Free energy of the hard-core lattice gas on a three-dimensional net with coordination 6 and 8

The infinite net has sites A and B in each cell (x,y,z). The bonds are A–A(1,0,0), A–A(0,0,1), A–B, A–B(−1,−1,0), A–B(−1,0,−1), A–B(0,−1,−1), B–B(1,0,0) and their translates, where a bare letter means cell 0. Each site holds n = 0 or 1 particles. The Boltzmann weight has a factor (1 − nᵢnⱼ) for each bond and (1/2)^nᵢ for each site. Z sums these weights on a box of N sites with free boundaries. Bound p = lim (ln Z)/N, which is −βf per site.

Bounds are rounded outwards (lower ones down, upper ones up), and the gaps between them come from the printed numbers.

Label sublattices by x + y + z mod 2, and give the states 0, 1 independent probabilities (2/3, 1/3) on A₀ and B₁; (1, 0) on A₁ and B₀, which breaks no exclusion. By Gibbs–Bogoliubov, p is at least any state's entropy plus its mean log weight, here 0.3183 + (1/6) ln(1/2), so p ≥ 0.2027.

Order the sites by z, then y, then x, then letter, and write the weight as a product of one factor W per site, which depends on that site and on a few earlier ones, its shield. Summing over the last site turns its W into a number R(shield), and so on backwards, so each site multiplies Z by between min R and max R. Moving a positive factor from some sites in one W to their translates in another leaves p unchanged, and can make R more even. Each site is numbered 0, and its shield 1, 2, … is the first k of its list, but always includes those before the semicolon, with which it interacts.
A: A(−1,0,0), B(−1,−1,0), A(0,0,−1), B(−1,0,−1), B(0,−1,−1); B(−1,0,0), B(0,−1,0), B(0,0,−1), A(1,0,−1), B(1,−1,−1), B(1,−1,0), B(1,0,−1), B(−2,0,0), B(0,1,−1)
B: A, B(−1,0,0); B(1,−1,0), B(1,0,−1), B(0,1,−1), A(1,1,−1), B(0,0,−1), B(0,−1,0), B(2,−1,0), B(1,1,−1), B(2,0,−1), B(−1,1,−1), A(2,1,−1), A(0,1,−1)
States that break an exclusion within the shield cannot occur, and are left out.

With nothing moved, only the sites that interact with site 0 matter.
A: W = (1 − n₀n₁)(1 − n₀n₂)(1 − n₀n₃)(1 − n₀n₄)(1 − n₀n₅) · (1/2)^n₀, so R(00000) = 1 + 1/2 = 3/2, and otherwise R = 1.
B: W = (1 − n₀n₁)(1 − n₀n₂) · (1/2)^n₀, so R(00) = 1 + 1/2 = 3/2, R(01) = R(10) = R(11) = 1.
Hence 1 × 1 ≤ e^(2p) ≤ 3/2 × 3/2, and 0.000 ≤ p ≤ 0.406.

At k = 2, move factors from 1 of B to 0 of A; 2 of B to 0 of B and 3,4 of A to 1,2 of B.
A: W = (1 − n₀n₁)(1 − n₀n₂)(1 − n₀n₃)(1 − n₀n₄)(1 − n₀n₅) · (1/2)^n₀ · (8/11)^(n₀ − n₃n₄), so R(00000) = 1 + 4/11 = 15/11, R(00110) = R(00111) = R(01110) = R(01111) = R(10110) = R(10111) = R(11110) = R(11111) = 11/8, and otherwise R = 1.
B: W = (1 − n₀n₁)(1 − n₀n₂) · (1/2)^n₀ · (11/8)^(−n₀ + n₁ − n₁n₂ + n₂), so R(00) = 1 + 4/11 = 15/11, R(01) = R(10) = R(11) = 11/8.
Hence 1 × 15/11 ≤ e^(2p) ≤ 11/8 × 11/8, and 0.155 ≤ p ≤ 0.319.

Next, arbitrary moved factors are optimized for each side separately, the lower one by a local search. The upper bound is then the Markov entropy decomposition, which replaces the entropy per site by that of a site given its shield. Gaps are relative to Δ ≈ 0.232, the midpoint of the best bounds.
k | shield states | p ≥ | p ≤ | gap/Δ | time
2 | 36 | 0.209 | 0.312 | 44% | 0.1 s
3 | 40 | 0.209 | 0.289 | 34% | 0.1 s
4 | 48 | 0.210 | 0.289 | 34% | 0.1 s
5 | 64 | 0.210 | 0.272 | 27% | 0.1 s
6 | 112 | 0.212 | 0.260 | 21% | 0.1 s
8 | 210 | 0.212 | 0.248 | 16% | 0.3 s
10 | 449 | 0.215 | 0.243 | 12% | 0.5 s
12 | 1,175 | 0.215 | 0.242 | 12% | 2 s
14 | 3,450 | 0.221 | 0.242 | 9.1% | 3 s

The Bethe approximation, 0.2298, is not excluded by the bounds. At k = 10, the upper bound is 0.406 with nothing moved, 0.312 with one-site factors, 0.255 with pairs, 0.248 with triples, 0.244 with four-site factors and 0.243 with all.

The local distribution that attains the k = 14 upper bound has, uncertified, ⟨nᵢ⟩ = 0.156, against 0.167 in the product state. With the weight (1/2)^(nᵢ) changed to w^(nᵢ), the bounds on p are these.
w | product state ≥ | k = 10 ≥ | k = 10 ≤
1/5 | 0.091 | 0.1229 | 0.1290
1/3 | 0.143 | 0.170 | 0.186
2/5 | 0.168 | 0.189 | 0.210
1/2 | 0.202 | 0.215 | 0.243
3/5 | 0.235 | 0.237 | 0.274
2/3 | 0.255 | 0.250 | 0.293
4/5 | 0.293 | 0.274 | 0.328